Choosing moments to bound the energy of a C₁₀H₁₀ dication with one square in the Hubbard model

The neutral parent is C₁₀H₁₀, with the SMILES C=CC=CC(=C)C1=CC=C1. Its 10 carbons, numbered in that order, have one π orbital each, and the 10 bonds are 1–2–3–4–5–6, 7–8–9–10, 5–7 and 7–10. The Hamiltonian is H = −t Σ hᵢⱼ + U Σ nᵢ↑nᵢ↓, where hᵢⱼ = Σσ (c†ᵢσ cⱼσ + h.c.) hops along a bond. Here t = 1 and U = 3, so energies are in units of t.

E₀ is the lowest energy of this finite lattice model with eight π electrons. Which of nine families of constraints raise a lower bound on it most cheaply?

Bounds are rounded outwards (lower ones down, upper ones up), and in the table of candidates, shares between 1.5% and 2% are rounded down. Unless stated otherwise, gaps and percentages come from the printed numbers.

The Hückel levels are ±2.264, ±1.732, ±1.279, ±0.488 and 0 (twice), so eight free electrons close a shell below a gap of 0.488, at a total of −11.53. With the interaction, the best determinant found, with Sᶻ = 1, gives E₀ ≤ −6.98447, and a Lanczos vector of spin 0 over 44,100 determinants gives E₀ ≤ −7.89577. Their difference, 0.91130, serves as the correlation energy.

A ground state makes the matrix ⟨A†B⟩ positive semidefinite for A, B in any list of operators, and has ⟨A†(Σnᵢ − 8)⟩ = 0, so the least ⟨H⟩ under these conditions is a lower bound. The first list has 1, cᵢσ, nᵢ, nᵢ↑nᵢ↓, cᵢ↑cᵢ↓, the spins Sᵢ and their adjoints. Averaging over spin rotations and the symmetry (8↔10) leaves 276 unknown moments, and the bound is −11.52701, which up to rounding is no better than dropping the interaction. No state has the optimal moments found. They make atom 2 empty, single and double with probabilities p₀ = 0.000, p₁ = 1.000 and p₂ = 0.000, for which Cauchy–Schwarz limits √(⟨h₁₂⟩² + ⟨h₂₃⟩²) to √(8p₁)(√p₀ + √p₂) = 0.00, yet they have √(1.754² + 0.951²) = 2.00.

At atom 5 the equations of motion are
  [c₅↑, H] = −c₄↑ − c₆↑ − c₇↑ + 3n₅↓c₅↑,
  [n₅↓c₅↑, H] = 3n₅↓c₅↑ − (n₅↓c₄↑ − S⁻₅c₄↓ + c†₄↓c₅↑c₅↓) − (n₅↓c₆↑ − S⁻₅c₆↓ + c†₆↓c₅↑c₅↓) − (n₅↓c₇↑ − S⁻₅c₇↓ + c†₇↓c₅↑c₅↓).
They suggest some of these nine candidates, each taken together with adjoints, spin-rotated images and i ↔ j:
- Hubbard operators: nᵢ↓cᵢ↑ on the 10 atoms
- hops: Σσ c†ᵢσ cⱼσ on the 10 bonds
- triplet pairs: cᵢ↑cⱼ↑ on the 10 bonds
- spin-dressed electrons: Sᶻᵢcⱼ↑ + S⁻ᵢcⱼ↓ on the 10 bonds
- pair-dressed holes: c†ⱼ↓cᵢ↑cᵢ↓ on the 10 bonds
- spin twists: Sᵢ×Sⱼ on the 10 bonds
- assisted hops: Σσ (nᵢ,−σ − ½)c†ᵢσ cⱼσ on the 10 bonds
- distant spin dressings: Sᶻᵢcₖ↑ + S⁻ᵢcₖ↓ on the 10 pairs i, k two bonds apart
- three-site density matrices: ρ ⪰ 0 on the 12 connected triples

Each round tries every candidate left. The table gives the share of the remaining gap that it closes, and in brackets the moments that it adds. Of those that close at least 2% and a third of the round's largest share, the best per added moment is kept. A row ends when its family is kept. Nothing tried in round 6 reaches 2%, so we stop there. Figures for sets whose bounds aren't printed use unrounded values.

candidate | round 1 | round 2 | round 3 | round 4 | round 5 | round 6
Hubbard operators | 71% (110)
hops | 22% (194) | 0% (178) | 1% (178) | 1% (160) | 1% (122) | 1% (122)
triplet pairs | 0% (31) | 0% (31) | 0% (31) | 0% (31) | 0% (21) | 0% (21)
spin-dressed electrons | 0% (254) | 53% (346)
pair-dressed holes | 45% (238) | 8% (338) | 8% (511) | 8% (675) | 24% (573)
spin twists | 0% (31) | 0% (31) | <0.1% (31) | 0.1% (31) | 0.1% (21) | <0.1% (21)
assisted hops | 38% (527) | 9% (494) | 1% (494) | 1.5% (494) | 1.9% (328) | 0.3% (328)
distant spin dressings | 0% (271) | 47% (358) | 45% (556)
three-site density matrices | 65% (678) | 52% (628) | 34% (526) | 29% (490)

round | added | moments | largest block | seconds for the kept set | E₀ ≥ | gap/correlation energy
1 | Hubbard operators | 386 | 18 | 0.2 | −8.95342 | 116%
2 | spin-dressed electrons | 732 | 34 | 0.8 | −8.38884 | 54%
3 | distant spin dressings | 1288 | 51 | 2.4 | −8.16800 | 30%
4 | three-site density matrices | 1778 | 51 | 6.3 | −8.09031 | 21%
5 | pair-dressed holes | 2351 | 67 | 11 | −8.04277 | 16%

The spin-dressed electrons work together with the Hubbard operators: they raise the bound by under 0.001 in round 1, but by 0.56458 in round 2. Once the Hubbard operators are in, the gain from three-site density matrices falls from 2.378 to 0.552. Leaving one family out of the final set multiplies its gap by 3.1 (Hubbard operators), 1.89 (spin-dressed electrons), 1.77 (distant spin dressings), 1.71 (three-site density matrices) and 1.32 (pair-dressed holes).

Here are some uncertified moments of the optima found, beside the symmetry-averaged trial state's. Spin correlations are left out where the energy needn't fix them yet.

moment | round 1 | round 2 | round 5 | trial state
⟨n₁⟩ | 0.786 | 0.874 | 0.890 | 0.974
⟨n₂⟩ | 0.768 | 0.872 | 0.901 | 0.981
⟨n₃⟩ | 0.760 | 0.829 | 0.858 | 0.941
⟨n₄⟩ | 0.764 | 0.832 | 0.860 | 0.967
⟨n₅⟩ | 0.788 | 0.837 | 0.845 | 0.853
⟨n₁↑n₁↓⟩ | 0.024 | 0.053 | 0.064 | 0.092
⟨n₂↑n₂↓⟩ | 0.053 | 0.093 | 0.107 | 0.124
⟨n₃↑n₃↓⟩ | 0.041 | 0.077 | 0.090 | 0.114
⟨n₄↑n₄↓⟩ | 0.038 | 0.068 | 0.084 | 0.123
⟨n₅↑n₅↓⟩ | 0.077 | 0.100 | 0.108 | 0.115
⟨h₁₂⟩ | 1.324 | 1.281 | 1.298 | 1.454
⟨h₂₃⟩ | 0.980 | 1.095 | 1.036 | 0.824
⟨h₃₄⟩ | 1.169 | 1.135 | 1.200 | 1.369
⟨h₄₅⟩ | 0.888 | 0.934 | 0.921 | 0.815
⟨h₅₆⟩ | 1.212 | 1.169 | 1.112 | 1.176
⟨S₁·S₂⟩ | – | −0.347 | −0.360 | −0.483
⟨S₂·S₃⟩ | – | −0.235 | −0.200 | −0.147
⟨S₃·S₄⟩ | – | −0.228 | −0.267 | −0.396
⟨S₄·S₅⟩ | – | −0.166 | −0.134 | −0.113

The mean occupations per one-electron orbital, each rounded on its own, are:

level | round 1 | round 2 | round 5 | trial state
−2.264 | 1.935 | 1.909 | 1.902 | 1.909
−1.732 | 1.858 | 1.892 | 1.886 | 1.885
−1.279 | 1.736 | 1.816 | 1.815 | 1.827
−0.488 | 0.992 | 1.185 | 1.313 | 1.679
0.000 | 0.649 | 0.440 | 0.363 | 0.117
0.488 | 0.171 | 0.168 | 0.147 | 0.235
1.279 | 0.004 | 0.077 | 0.090 | 0.099
1.732 | 0.002 | 0.051 | 0.076 | 0.092
2.264 | 0.003 | 0.020 | 0.044 | 0.040

With the multipliers checked in interval arithmetic, the families kept give −8.04277 ≤ E₀ ≤ −7.89577. For other values of U, here is the bracket with the first list and Hubbard operators, and the share of it that one more family closes.

U | 1 | 2 | 4 | 8 | 16
E₀ ≤ | −9.997 | −8.803 | −7.212 | −5.805 | −4.861
E₀ ≥ | −10.221 | −9.461 | −8.595 | −7.815 | −7.265
hops | 0% | 0% | 0% | 0% | 0%
triplet pairs | 0% | 0% | 0% | 0% | 0%
spin-dressed electrons | 61% | 57% | 53% | 56% | 58%
pair-dressed holes | 12% | 8% | 8% | 7% | 3%
spin twists | 0% | 0% | 0% | 0% | 0%
assisted hops | 1% | 5% | 14% | 34% | 55%
distant spin dressings | 59% | 52% | 44% | 38% | 30%
three-site density matrices | 46% | 50% | 54% | 62% | 70%